Building the Kantorovich potential of five electrons on 9 sites of a honeycomb lattice

A finite lattice model has five electrons, at most one per site. Along two unit vectors at 60°, the sites are A (3,0), B (4,0), C (1,1), D (2,1), E (4,1), F (2,2), G (3,2), H (0,3), J (3,3):

     A B
  C D   E
     F G
  H     J

The gate-screened pair energy 200(1/r − 1/√(r² + 4)) is rounded to w = 111, 40, 29, 15, 11, 8, 7 at squared distances r² = 1, 3, 4, 7, 9, 12, 13. The mean occupations are ρ = A 0.4, B 0.35, C 0.75, D 0.6, E 0.35, F 0.75, G 0.45, H 0.95, J 0.4. A plan is a mixture of configurations (lists of occupied sites) with these means, and V is the least mean repulsion of any plan. No quantum state with these occupations has less.

The pair energies are
    B  C   D   E   F   G  H   J
A 111 40 111  40  40  29 11  11
B     15  40 111  29  40  7  15
C        111  11  40  15 40   8
D             29 111  40 29  15
E                 40 111  8  40
F                    111 40  40
G                        15 111
H                            11

Given any potential u on the sites, call a configuration's repulsion minus its sum of u its net energy. If c is the lowest of the 126 net energies, averaging gives V ≥ c + Σ u_i ρ_i. Start from u = 0. The lowest configuration is ACEHJ, so V ≥ c = 40 + 40 + 11 + 11 + 11 + 40 + 8 + 8 + 40 + 11 = 220.

If every lowest configuration has at most k electrons in a set S, but ρ(S) > k, raising u on S by δ gains δ(ρ(S) − k), until a fuller configuration ties. Each step scans many sets for an S with a large gain. It lists the configurations that are lowest, then one that ties with them soonest and its present net energy.
1. S = ADFG has ρ = 2.2 but gets 1 from ACEHJ. ACFHJ has 2 there, at 281, so δ = 61. Now u = (61, 0, 0, 61, 0, 61, 61, 0, 0), c = 159, V ≥ 293.2.
2. S = BCDEFG has ρ = 3.25 but gets 2 from ACEHJ, ACFHJ, AEFHJ. BCFHJ has 3 there, at 245 − 61 = 184, so δ = 25. Now u = (61, 25, 25, 86, 25, 86, 86, 0, 0), c = 109, V ≥ 324.45.
3. S = DFG has ρ = 1.8 but gets at most 1 from ACEHJ, ACFHJ, AEFHJ, BCFHJ. ACFGH has 2 there, at 381 − 61 − 25 − 86 − 86 = 123, so δ = 14. Now u = (61, 25, 25, 100, 25, 100, 100, 0, 0), c = 95, V ≥ 335.65.
4. S = CDEFGHJ has ρ = 4.25 but gets 4 from ACFGH, ACFHJ, AEFHJ, BCFHJ. CEFHJ has 5 there, at 278 − 25 − 25 − 100 = 128, so δ = 33. Now u = (61, 25, 58, 133, 58, 133, 133, 33, 33), c = −37, V ≥ 343.9.
5. S = CDF has ρ = 2.1 but gets at most 2 from ACFGH, ACFHJ, AEFHJ, BCFHJ, CEFHJ. CDEFJ has 3 there, at 445 − 58 − 133 − 58 − 133 − 33 = 30, so δ = 67. Now u = (61, 25, 125, 200, 58, 200, 133, 33, 33), c = −171, V ≥ 350.6.
6. S = DH has ρ = 1.55 but gets 1 from ACFGH, ACFHJ, BCFHJ, CDEFJ, CEFHJ. BCDGH has 2 there, at 352 − 25 − 125 − 200 − 133 − 33 = −164, so δ = 7. Now u = (61, 25, 125, 207, 58, 200, 133, 40, 33), c = −178, V ≥ 354.45.
7. S = ABDEFH has ρ = 3.4 but gets 3 from ACFGH, ACFHJ, BCDGH, BCFHJ, CDEFJ, CEFHJ. DEFHJ has 4 there, at 363 − 207 − 58 − 200 − 40 − 33 = −175, so δ = 3. Now u = (64, 28, 125, 210, 61, 203, 133, 43, 33), c = −187, V ≥ 355.65.
8. S = ABDF has ρ = 2.1 but gets at most 2 from ACFGH, ACFHJ, BCDGH, BCFHJ, CDEFJ, CEFHJ, DEFHJ. BDFHJ has 3 there, at 337 − 28 − 210 − 203 − 43 − 33 = −180, so δ = 7. Now u = (71, 35, 125, 217, 61, 210, 133, 43, 33), c = −201, V ≥ 356.35.
9. S = CDFH has ρ = 3.05 but gets 3 from ACFGH, ACFHJ, BCDGH, BCFHJ, BDFHJ, CDEFJ, DEFHJ. CDEFH has 4 there, at 459 − 125 − 217 − 61 − 210 − 43 = −197, so δ = 4. Now u = (71, 35, 129, 221, 61, 214, 133, 47, 33), c = −213, V ≥ 356.55.
10. S = ABE has ρ = 1.1 but gets 1 from ACFGH, ACFHJ, BCDGH, BCFHJ, BDFHJ, CDEFH, CDEFJ, DEFHJ. ACEFH has 2 there, at 310 − 71 − 129 − 61 − 214 − 47 = −212, so δ = 1. Now u = (72, 36, 129, 221, 62, 214, 133, 47, 33), c = −214, V ≥ 356.65.

The lowest configurations can now be mixed into ρ, and such a plan attains the bound:
probability | configuration | repulsion | sum of u
0.25 | BCDGH | 15 + 40 + 40 + 7 + 111 + 15 + 40 + 40 + 29 + 15 = 352 | 566
0.2 | ACFGH | 40 + 40 + 29 + 11 + 40 + 15 + 40 + 111 + 40 + 15 = 381 | 595
0.15 | DEFHJ | 29 + 111 + 29 + 15 + 40 + 8 + 40 + 40 + 40 + 11 = 363 | 577
0.1 | ACEFH | 40 + 40 + 40 + 11 + 11 + 40 + 40 + 40 + 8 + 40 = 310 | 524
0.1 | ACFHJ | 40 + 40 + 11 + 11 + 40 + 40 + 8 + 40 + 40 + 11 = 281 | 495
0.1 | BDFHJ | 40 + 29 + 7 + 15 + 111 + 29 + 15 + 40 + 40 + 11 = 337 | 551
0.05 | CDEFH | 111 + 11 + 40 + 40 + 29 + 111 + 29 + 40 + 8 + 40 = 459 | 673
0.05 | CDEFJ | 111 + 11 + 40 + 8 + 29 + 111 + 15 + 40 + 40 + 40 = 445 | 659
Hence V = 0.25·352 + 0.2·381 + 0.15·363 + 0.1·310 + 0.1·281 + 0.1·337 + 0.05·459 + 0.05·445 = 356.65, which is 113.61 below the mean field, Σ_{i<j} w_ij ρ_i ρ_j ≈ 470.26. Relative to that 113.61, the gap was 120% initially, 28% after step 2, 5.3% after step 5, 0.26% after step 8 and 0.088% after step 9.